Anharmonic zero-point energy of formyl fluoride

In dimensionless normal coordinates q ∈ ℝ⁶, without rotational and Coriolis terms, model formyl fluoride (SMILES O=CF) by H = Σωᵢ(pᵢ² + qᵢ²)/2 + V₃ + V₄ + 3Σqᵢ⁶, with pᵢ = −i∂ᵢ. In cm⁻¹, ω₁ = 3083 (C–H stretch), ω₂ = 1890 (C–O stretch), ω₃ = 1368 (bend), ω₄ = 1066 (C–F stretch), ω₅ = 1033 (bend) and ω₆ = 664 (bend), and

V₃ = −318q₁³ − 58q₁²q₂ + 48q₁q₂² + 95q₁q₂q₃ + 171q₁q₃² + 264q₁q₅² − 105q₂³ + 69q₂q₄² − 55q₃²q₄ − 62q₄³ − 53q₄²q₆ − 14q₆³,
V₄ = 43q₁⁴ − 4.1q₁²q₂² − 45q₁²q₂q₃ − 109q₁²q₃² − 2.1q₁²q₄² − 133q₁²q₅² + 0.7(q₁²q₆² + q₆⁴) + 8q₂⁴ + 1.1q₂²q₃² − 4q₂²q₄² − 6q₂²q₅² − 7.9q₂²q₆² + 5.2q₃⁴ + 1.4q₃²q₄² + 16q₃²q₅² − 1.7(q₃²q₆² + q₅²q₆²) + 5.7q₄⁴ − 2q₄²q₅² + 3.1q₄²q₆² + 15q₅⁴.

These are the leading terms, rounded, of a fit to B3LYP/def2-TZVPP gradients, and the sextic wall is added by hand. Bound the lowest eigenvalue E. All claims are about this model, not about experiment.

Bounds, including any figure marked "at least", are rounded outwards (lower ones down, upper ones up), and the threshold for t is rounded up. Widths and percentages come from the printed numbers.

The wall is needed. Without it, the potential along q = t(1, 0, 1, 0, 0, 0) is 2225.5t² − 147t³ − 60.8t⁴, negative beyond t = 4.97, so a wave packet moved out there has arbitrarily low energy.

The harmonic ground state has energy 4552, plus ¾(43 + 8 + 5.2 + 5.7 + 15 + 0.7) + ¼(−4.1 − 109 − 2.1 − 133 + 0.7 + 1.1 − 4 − 6 − 7.9 + 1.4 + 16 − 3.4 − 2 + 3.1) = −4.1 from V₄ and 33.75 from the wall. So E ≤ 4581.65. At second order, V₃'s mean slopes lower this by 235.5²/6166 + 152²/3780 + 120.5²/2132 + 47.5²/1328 = 23.62, and its three-quantum states by 16.39 (8.20 from q₁³). The result, 4541.64, is no bound.

For polynomials Wᵢ(q), ‖(∂ᵢ + Wᵢ)ψ‖² ≥ 0 says that pᵢ² ≥ ∂ᵢWᵢ − Wᵢ². So E ≥ L if the potential plus Σωᵢ(∂ᵢWᵢ − Wᵢ²)/2 − L is a sum of squares. A semidefinite program finds W and Gram matrices of sizes 62 and 22, which are then made exact and checked. The slack is the distance from L to the best upper bound, 4542.49, relative to the 39.2 by which the harmonic state lies above that.

terms in Wᵢ | coefficients | L | slack | time
linear | 31 | 3486.9 | 2690% | 1.2 s
linear, and qᵢ², qᵢ³ | 42 | 4088.0 | 1160% | 1.6 s
any quadratic (without qᵢ³) | 116 | 3987.5 | 1420% | 1.6 s
cubic in qᵢ and one other mode | 162 | 4502.8 | 101% | 1.7 s
any cubic | 332 | 4526.0 | 42% | 5.4 s

Ritz's method gives E ≤ 4558.08 with up to 2 quanta (28 states), 4542.81 with up to 4 quanta (210 states), 4542.55 with up to 6 quanta (924 states) and 4542.49 with up to 10 quanta (8008 states).

The last certificate's largest terms are

W₁ ≈ 0.988q₁ − 0.101q₁² − 0.06 + 0.041q₅²
W₂ ≈ 1.004q₂ − 0.054q₂² − 0.053 + 0.022q₁q₃
W₃ ≈ 0.999q₃ + 0.068q₁q₃ − 0.043q₁²q₃ − 0.025q₃q₄
W₄ ≈ 1.008q₄ − 0.074 − 0.056q₄² − 0.036q₄q₆
W₅ ≈ 0.988q₅ + 0.13q₁q₅ − 0.058q₁²q₅ + 0.022q₃²q₅
W₆ ≈ 1.009q₆ − 0.05 − 0.02q₆² − 0.02q₄²

To first order, −318q₁³ calls for 3·(−318)/9249 = −0.10 as the coefficient of q₁² in W₁; the optimum has −0.10. The dual program is a relaxation: it minimizes the energy over moments of q that obey just these inequalities. The next table gives the fall in L when one Wᵢ alone is kept linear, and uncertified moments for linear W / cubic W / the best Ritz state.

mode | loss | ⟨q⟩ | ⟨q²⟩ | ⟨q⁴⟩
1 (3083) | 230 | −0.082 / 0.078 / 0.074 | 0.706 / 0.530 / 0.522 | 7.19 / 0.81 / 0.83
2 (1890) | 62 | 0.032 / 0.079 / 0.076 | 0.651 / 0.507 / 0.502 | 3.27 / 0.77 / 0.75
3 (1368) | 5.5 | 0.025 / 0.001 / 0.001 | 0.829 / 0.507 / 0.501 | 7.94 / 0.78 / 0.74
4 (1066) | 30 | 0.072 / 0.107 / 0.102 | 0.555 / 0.508 / 0.500 | 1.91 / 0.77 / 0.75
5 (1033) | 8.0 | 0 | 0.731 / 0.500 / 0.495 | 9.48 / 0.76 / 0.72
6 (664) | 5.9 | 0.053 / 0.068 / 0.064 | 0.527 / 0.494 / 0.487 | 0.86 / 0.73 / 0.70

Of the first row's slack, the second row (one-mode terms) removes 57%, and the fourth (those and pairs of modes) 96%. For this model of formyl fluoride, 4526.0 ≤ E ≤ 4542.49, a width of 0.36% of E. The harmonic value 4552 is too high by at least 9.5, and the second-order one is not excluded. With the wall raised from 3, the same methods give [4566, 4603] (width 37) at 9 and [4686, 4765] (width 79) at 30.

Gaps and ratios use the printed bounds unless stated. Intermediate decimals and uncertified values are each rounded from full precision, but the second-order result uses the printed terms. The final lower bound is the row 'any cubic', and needs its whole certificate, not just the terms printed.